Building Bazley's bound for ¹Σ⁺, ³Σ⁺ and ³Π in CBe⁸⁺ at R = 0.6 bohr

Two electrons move in the continuum around fixed nuclei: C and Be are a distance R apart, where R = 0.6. In atomic units Ĥ = h₁ + h₂ + 1/r₁₂, with h = −∇²/2 − 6/r_C − 4/r_Be. Energies omit the nuclear repulsion, 24/0.6 = 40. The point group is C∞v, of whose rotations about the z axis only multiples of 45° are used to sort the states. In each of the sectors ¹Σ⁺ (totally symmetric), ³Σ⁺ and ³Π (transforming like x), the levels are E₀ ≤ E₁ ≤ …, with each multiplet counted once. Which configurations carry the lower bound on E₀?

Bounds are rounded outwards (lower ones down, upper ones up). Gaps and percentages come from the printed numbers.

The states of h below −3.9 are counted by the eigenvalues above 1 of its Birman–Schwinger kernel. Expanding that in 1300 Sturmians, with a bound on the rest, shows that eigenvalue number 15 is at most 0.952, so there are only 14: 6×σ + 3×π + δ. Gaussian orbitals |i⟩ approximate those, and 3×σ + 2×π more, marked °, allow for correlation. Bounds on their residuals prove h ≥ Σ eᵢ|i⟩⟨i| − 3.9(1 − P), where P projects on all 21. These are the main ones used below, with their radius about the centre of charge, their mean inverse distance from each kind of centre (which shows where they sit) and their e:

orbital | √⟨r²⟩ | ⟨1/r_C⟩ | ⟨1/r_Be⟩ | e
1σ | 0.353 | 5.73 | 1.95 | −25.026
2σ | 0.502 | 2.26 | 4.20 | −16.206
1π | 0.708 | 1.78 | 1.53 | −9.784
3σ | 0.969 | 1.66 | 1.09 | −8.287
4σ | 0.94 | 1.45 | 1.51 | −6.407
5σ | 1.3 | 1.04 | 1.33 | −6.161
2π | 1.1 | 1.14 | 1.18 | −5.725
3π | 1.6 | 0.89 | 0.81 | −4.725
6σ | 1.9 | 0.82 | 0.63 | −4.168
7σ° | 0.78 | 2.91 | 3.14 | −2.550
4π° | 0.87 | 2.00 | 2.12 | −1.879
8σ° | 0.89 | 2.56 | 3.40 | −1.864
5π° | 1.0 | 2.37 | 1.56 | −1.009
9σ° | 1.0 | 4.49 | 1.63 | 0.273

Without repulsion a configuration has its bare energy, the sum of its e. A state with an electron outside P is only known to lie above −25.026 − 3.9 = −28.926, a ceiling on every bound from these orbitals. Bazley's projection restores part of the repulsion: by Cauchy–Schwarz, 1/r₁₂ is at least the operator that is (Q r₁₂ Q)⁻¹ on a set Q of configurations and 0 elsewhere, so that replacement lowers every level. A bound is set either by an eigenvalue of the matrix inside Q or by something left outside. Q starts from the lowest configuration. Each later step adds the lowest one outside if that holds the bound down, and otherwise the one that gains most at that step. The first few give a certificate: with their bare energies D on a diagonal and a rounded matrix M ≥ Q r₁₂ Q, completing squares in D + M⁻¹ − x leaves as many negative ones as there are eigenvalues below x. That is done with the exact M⁻¹ and shown rounded, without terms under 0.0005, and rounding M and x can leave it a little below the table's row for the same configurations. The conclusions use each table's last row, and not these short certificates.

¹Σ⁺ has 9·10/2 (σ⊗σ) + 5·6/2 (π⊗π) + 1·2/2 (δ⊗δ) = 61 configurations. From above, 256 correlated Gaussians give −46.6626, which leaves 3.3894 to recover from bare (1σ)².

added to Q | its bare energy | bound set by | E₀ ≥ | recovered
(1σ)² | −25.026 − 25.026 = −50.052 | Q's matrix | −47.457 | 76.6%
1σ 2σ | −25.026 − 16.206 = −41.232 | Q's matrix | −47.374 | 79.0%
1σ 3σ | −25.026 − 8.287 = −33.313 | Q's matrix | −47.314 | 80.8%
1σ 9σ° | −25.026 + 0.273 = −24.753 | Q's matrix | −47.250 | 82.7%
1σ 6σ | −25.026 − 4.168 = −29.194 | Q's matrix | −47.194 | 84.3%
(2σ)² | −16.206 − 16.206 = −32.412 | Q's matrix | −47.171 | 85.0%
1σ 8σ° | −25.026 − 1.864 = −26.890 | Q's matrix | −47.152 | 85.6%
all 61 |  | Q's matrix | −46.958 | 91.3%

For the first three, with x = −47.327:

rows of M | rows of M⁻¹, to four decimals | diagonal of D + M⁻¹ − x
0.387  −0.094  −0.095 | 2.7535  0.4230  0.2720 | 0.0285
−0.094  0.581  0.048 | 0.4230  1.7939  −0.0518 | 7.8889
−0.095  0.048  0.887 | 0.2720  −0.0518  1.1593 | 15.1733

The quadratic form is about 15.173(v₃ + 0.018v₁ − 0.003v₂)² + 7.889(v₂ + 0.054v₁)² + 0.0008v₁². Outside Q nothing is below (2σ)² at −32.412, so E₀ ≥ −47.327, against the table's −47.314.

³Σ⁺ has 9·8/2 (σ⊗σ) + 5·4/2 (π⊗π) = 46 configurations. From above, 256 correlated Gaussians give −39.6125, which leaves 1.6195 to recover from bare 1σ 2σ.

added to Q | its bare energy | bound set by | E₀ ≥ | recovered
1σ 2σ | −25.026 − 16.206 = −41.232 | Q's matrix | −39.787 | 89.2%
1σ 8σ° | −25.026 − 1.864 = −26.890 | Q's matrix | −39.770 | 90.3%
1σ 5σ | −25.026 − 6.161 = −31.187 | Q's matrix | −39.741 | 92.1%
2σ 7σ° | −16.206 − 2.550 = −18.756 | Q's matrix | −39.725 | 93.1%
2σ 3σ | −16.206 − 8.287 = −24.493 | Q's matrix | −39.710 | 94.0%
2σ 4σ | −16.206 − 6.407 = −22.613 | Q's matrix | −39.696 | 94.8%
1σ 4σ | −25.026 − 6.407 = −31.433 | Q's matrix | −39.690 | 95.2%
all 46 |  | Q's matrix | −39.640 | 98.3%

For the first three, with x = −39.744:

rows of M | rows of M⁻¹, to four decimals | diagonal of D + M⁻¹ − x
0.693  −0.087  −0.104 | 1.4956  0.2120  0.1729 | 0.0076
−0.087  0.860  −0.302 | 0.2120  1.2988  0.3262 | 14.1528
−0.104  −0.302  1.270 | 0.1729  0.3262  0.8791 | 9.4361

The quadratic form is about 14.153(v₂ + 0.015v₁ + 0.023v₃)² + 9.429(v₃ + 0.018v₁)² + 0.0014v₁². Outside Q nothing is below 1σ 3σ at −33.313, so E₀ ≥ −39.744, against the table's −39.741.

³Π has 9·5 (σ⊗π) + 5·1 (π⊗δ) = 50 configurations. From above, 256 correlated Gaussians give −33.2835, which leaves 1.5265 to recover from bare 1σ 1π.

added to Q | its bare energy | bound set by | E₀ ≥ | recovered
1σ 1π | −25.026 − 9.784 = −34.810 | Q's matrix | −33.482 | 87.0%
1σ 3π | −25.026 − 4.725 = −29.751 | Q's matrix | −33.447 | 89.3%
1σ 5π° | −25.026 − 1.009 = −26.035 | Q's matrix | −33.403 | 92.2%
1π 3σ | −9.784 − 8.287 = −18.071 | Q's matrix | −33.390 | 93.0%
1σ 2π | −25.026 − 5.725 = −30.751 | Q's matrix | −33.383 | 93.5%
2σ 2π | −16.206 − 5.725 = −21.931 | Q's matrix | −33.378 | 93.8%
2σ 4π° | −16.206 − 1.879 = −18.085 | Q's matrix | −33.371 | 94.3%
all 50 |  | Q's matrix | −33.324 | 97.3%

For the first three, with x = −33.404:

rows of M | rows of M⁻¹, to four decimals | diagonal of D + M⁻¹ − x
0.753  −0.185  −0.106 | 1.4280  0.2467  0.2797 | 0.0220
−0.185  1.506  −0.384 | 0.2467  0.7898  0.3743 | 4.4428
−0.106  −0.384  0.880 | 0.2797  0.3743  1.3334 | 8.7024

The quadratic form is about 8.702(v₃ + 0.032v₁ + 0.043v₂)² + 4.427(v₂ + 0.053v₁)² + 0.0006v₁². Outside Q nothing is below 1σ 2π at −30.751, so E₀ ≥ −33.404, against the table's −33.403.

Taking out of the full Q every configuration with an orbital of one symmetry lowers the bounds by:

orbitals | ¹Σ⁺ | ³Σ⁺ | ³Π
σ | 3.094 (to bare (1σ)²) | 1.592 (to bare 1σ 2σ) | 1.486 (to bare 1σ 1π)
π | 0.074 | 0.011 | 1.486 (to bare 1σ 1π)
δ | under 0.001 | unused | 0.005

The full bounds took 5.8 s. In the vector that attains each (uncertified), the slack comes from the projected repulsion and from replacing h by e. Those two parts reach from the unrounded bound up to that vector's own true energy, and so need not add up to the gap to the Gaussians' upper bound. That gap is also given relative to the ionization energy (the ion's ground energy, from a separate trial function, less this level's upper bound: −25.025 + 46.662 = 21.637 for ¹Σ⁺, −25.025 + 39.612 = 14.587 for ³Σ⁺, −25.025 + 33.283 = 8.258 for ³Π).

sector | leading weights | true − projected repulsion | ⟨h₁ + h₂⟩ − bare | gap
¹Σ⁺ | (1σ)² 0.992, 1σ 2σ 0.0050, 1σ 3σ 0.0010 | 3.3017 − 2.9961 = 0.3056 | 0.0111 | 0.2954 (1.4%)
³Σ⁺ | 1σ 2σ 0.998, 1σ 5σ 0.00033, 1σ 8σ° 0.00021 | 1.5975 − 1.5750 = 0.0225 | 0.0069 | 0.0275 (0.19%)
³Π | 1σ 1π 0.993, 1σ 3π 0.0033, 1σ 2π 0.0012 | 1.4850 − 1.4479 = 0.0371 | 0.0106 | 0.0405 (0.49%)